Borromean windows of AAABB and its parts, in Morse wells

Particles move in the three-dimensional continuum at zero total momentum, with H = Σkᵢpᵢ² + gΣxᵢⱼ v(rᵢⱼ), p = −i∇ and v(r) = exp(−2r) − exp(−r). Here k = ħ²/2m is 1/4 for A and 1 for B, and x is 0.32 for AA, 1 for AB and 1.3 for BB. Like particles are bosons. For AAA, AAB, ABB, AAAB, AABB and AAABB, numbered as written, bound the critical g above which H has negative spectrum. Which can be bound while none of their parts is?

Bounds are rounded outwards (lower ones down, upper ones up), which can only narrow a proved window. The table's ratios come from the printed bounds, and are also rounded outwards.

Counting nodes at zero energy shows that p² + gv first binds at g₀ ∈ [1.8283, 1.8284]. So a pair binds at g₀(kᵢ + kⱼ)/x, which is in [2.856, 2.857] for AA, [2.285, 2.286] for AB and [2.812, 2.813] for BB.
If the kinetic energy T is at least Σaᵢⱼpᵢⱼ², with each pᵢⱼ conjugate to rᵢⱼ, then H ≥ 0 for g ≤ g₀ min(a/x). The naive shares (kᵢ + kⱼ)/(number of bodies − 1) drop each pair's overall motion, and Hall and Post's (kᵢ + kⱼ)(mᵢ + mⱼ)/Σm do not. Better still, take a simplex with squared edges Dᵢⱼ, put (Dⱼₗ − Dᵢₗ)/2Dᵢⱼ of each spectator's pₗ into pᵢⱼ, match T whenever pᵢ = −pⱼ and the rest vanish, and tune D until a is nearly proportional to x. Shares and their equations are exact rationals, used unrounded, and decimals of a/x are rounded down. In the other direction, a trial state has negative energy above g = ⟨T⟩/⟨−Σxv⟩.

AAA. For AA, the naive a/x = 25/32 gives 1.428, and Hall and Post's 25/24 gives 1.904. A Gaussian with ⟨r²⟩ ≈ 19.4 has ⟨T⟩ ≤ 0.1158 and ⟨Σxv⟩ ≤ −0.04096, so its energy is negative from g = 2.828.

AAB. For AA and AB, the naive a/x = (25/32, 5/8) gives 1.142, and Hall and Post's (25/18, 25/36) gives 1.269. Edges D₁₂ = 14 and D₁₃ = 19 give p₁₂ = (p₁ − p₂)/2 and p₁₃ = (p₁ − p₃)/2 + (5/38)p₂. Matching needs
a₁₂ + 0.2715 a₁₃ ≈ 0.5
(1/4) a₁₂ + 1.3989 a₁₃ ≈ 1.25
so T ≈ 0.2706 p₁₂² + 0.8452 (p₁₃² + p₂₃²). Now a/x ≥ (0.8454, 0.8452), and nothing binds up to 1.545. A Gaussian with ⟨r²⟩ ≈ (15.5, 20.4) has ⟨T⟩ ≤ 0.2258 and ⟨Σxv⟩ ≤ −0.09825, so its energy is negative from g = 2.299.

ABB. For AB and BB, the naive a/x = (5/8, 10/13) gives 1.142, and Hall and Post's (25/24, 20/39) gives only 0.937. Edges D₁₂ = 18 and D₂₃ = 25 give p₁₂ = (p₁ − p₂)/2 + (7/36)p₃ and p₂₃ = (p₂ − p₃)/2. Matching needs
1.0934 a₁₂ + (1/4) a₂₃ ≈ 1.25
0.9645 a₁₂ + a₂₃ ≈ 2
so T ≈ 0.8800 (p₁₂² + p₁₃²) + 1.151 p₂₃². Now a/x ≥ (0.8800, 0.8855), and nothing binds up to 1.608. A Gaussian with ⟨r²⟩ ≈ (17.6, 24.0) has ⟨T⟩ ≤ 0.3326 and ⟨Σxv⟩ ≤ −0.1385, so its energy is negative from g = 2.402.

AAAB. For AA and AB, the naive a/x = (25/48, 5/12) gives 0.761, and Hall and Post's (25/26, 0.4807) gives 0.878. Edges D₁₂ = 16 and D₁₄ = 21 give p₁₂ = (p₁ − p₂)/2 and p₁₄ = (p₁ − p₄)/2 + (5/42)(p₂ + p₃). Matching needs
(3/2) a₁₂ + 0.2902 a₁₄ ≈ 0.5
(1/2) a₁₂ + 1.7664 a₁₄ ≈ 1.25
so T ≈ 0.2078 (p₁₂² + p₁₃² + p₂₃²) + 0.6488 (p₁₄² + p₂₄² + p₃₄²). Now a/x ≥ (0.6493, 0.6488), and nothing binds up to 1.186. A Gaussian with ⟨r²⟩ ≈ (16.4, 20.9) has ⟨T⟩ ≤ 0.2956 and ⟨Σxv⟩ ≤ −0.1675, so its energy is negative from g = 1.765.

AABB. For AA, AB and BB, the naive a/x = (25/48, 5/12, 20/39) gives 0.761, and Hall and Post's (5/4, 5/8, 4/13) gives only 0.562. Edges D₁₂ = 27, D₁₃ = 40 and D₃₄ = 54 give p₁₂ = (p₁ − p₂)/2, p₁₃ = (p₁ − p₃)/2 + (13/80)p₂ + (7/40)p₄ and p₃₄ = (p₃ − p₄)/2. Matching needs
a₁₂ + 0.4556 a₁₃ ≈ 0.5
(1/4) a₁₂ + 1.5447 a₁₃ + (1/4) a₃₄ ≈ 1.25
1.8225 a₁₃ + a₃₄ = 2
so T ≈ 0.2080 p₁₂² + 0.6409 (p₁₃² + p₁₄² + p₂₃² + p₂₄²) + 0.8319 p₃₄². Now a/x ≥ (0.6499, 0.6409, 0.6399), and nothing binds up to 1.169. A Gaussian with ⟨r²⟩ ≈ (13.5, 19.1, 25.1) has ⟨T⟩ ≤ 0.4118 and ⟨Σxv⟩ ≤ −0.2356, so its energy is negative from g = 1.748.

AAABB. For AA, AB and BB, the naive a/x = (0.3906, 5/16, 5/13) gives 0.571, and Hall and Post's (25/28, 0.4464, 0.2197) gives only 0.401. Edges D₁₂ = 31, D₁₄ = 44 and D₄₅ = 58 give p₁₂ = (p₁ − p₂)/2, p₁₄ = (p₁ − p₄)/2 + (13/88)(p₂ + p₃) + (7/44)p₅ and p₄₅ = (p₄ − p₅)/2. Matching needs
(3/2) a₁₂ + 0.4964 a₁₄ ≈ 0.5
(1/2) a₁₂ + 1.9556 a₁₄ + (1/4) a₄₅ ≈ 1.25
2.6064 a₁₄ + a₄₅ ≈ 2
so T ≈ 0.1638 (p₁₂² + p₁₃² + p₂₃²) + 0.5124 (p₁₄² + p₁₅² + p₂₄² + p₂₅² + p₃₄² + p₃₅²) + 0.6646 p₄₅². Now a/x ≥ (0.5118, 0.5123, 0.5112), and nothing binds up to 0.934. A Gaussian with ⟨r²⟩ ≈ (14.5, 19.8, 25.6) has ⟨T⟩ ≤ 0.4834 and ⟨Σxv⟩ ≤ −0.3465, so its energy is negative from g = 1.396.

Sums of correlated Gaussians (their number and time in brackets) give upper bounds. The last column is the critical g relative to the g at which one of the cluster's pairs first binds, so it is at most 1.
cluster | critical g ≥ | ≤, small basis | ≤, large basis | ratio
AAA | 1.904 | 2.280 (8, 0.4 s) | 2.277 (32, 5.7 s) | [0.666, 0.798]
AAB | 1.545 | 1.859 (8, 0.2 s) | 1.850 (32, 2.2 s) | [0.675, 0.810]
ABB | 1.608 | 1.937 (8, 0.2 s) | 1.927 (32, 2.3 s) | [0.703, 0.844]
AAAB | 1.186 | 1.516 (6, 0.4 s) | 1.507 (28, 9.1 s) | [0.518, 0.660]
AABB | 1.169 | 1.496 (10, 0.8 s) | 1.490 (48, 20 s) | [0.511, 0.653]
AAABB | 0.934 | 1.233 (6, 1.4 s) | 1.226 (28, 29 s) | [0.408, 0.537]
AAA is bound with no bound part for 2.277 < g ≤ 2.856. AAB is bound with no bound part for 1.850 < g ≤ 2.285. ABB is bound with no bound part for 1.927 < g ≤ 2.285. AAAB is bound with no bound part for 1.507 < g ≤ 1.545. AABB is bound with no bound part for 1.490 < g ≤ 1.545. AAABB has negative spectrum before any pair does, but AABB is only excluded up to 1.169, so which of them binds first is undecided.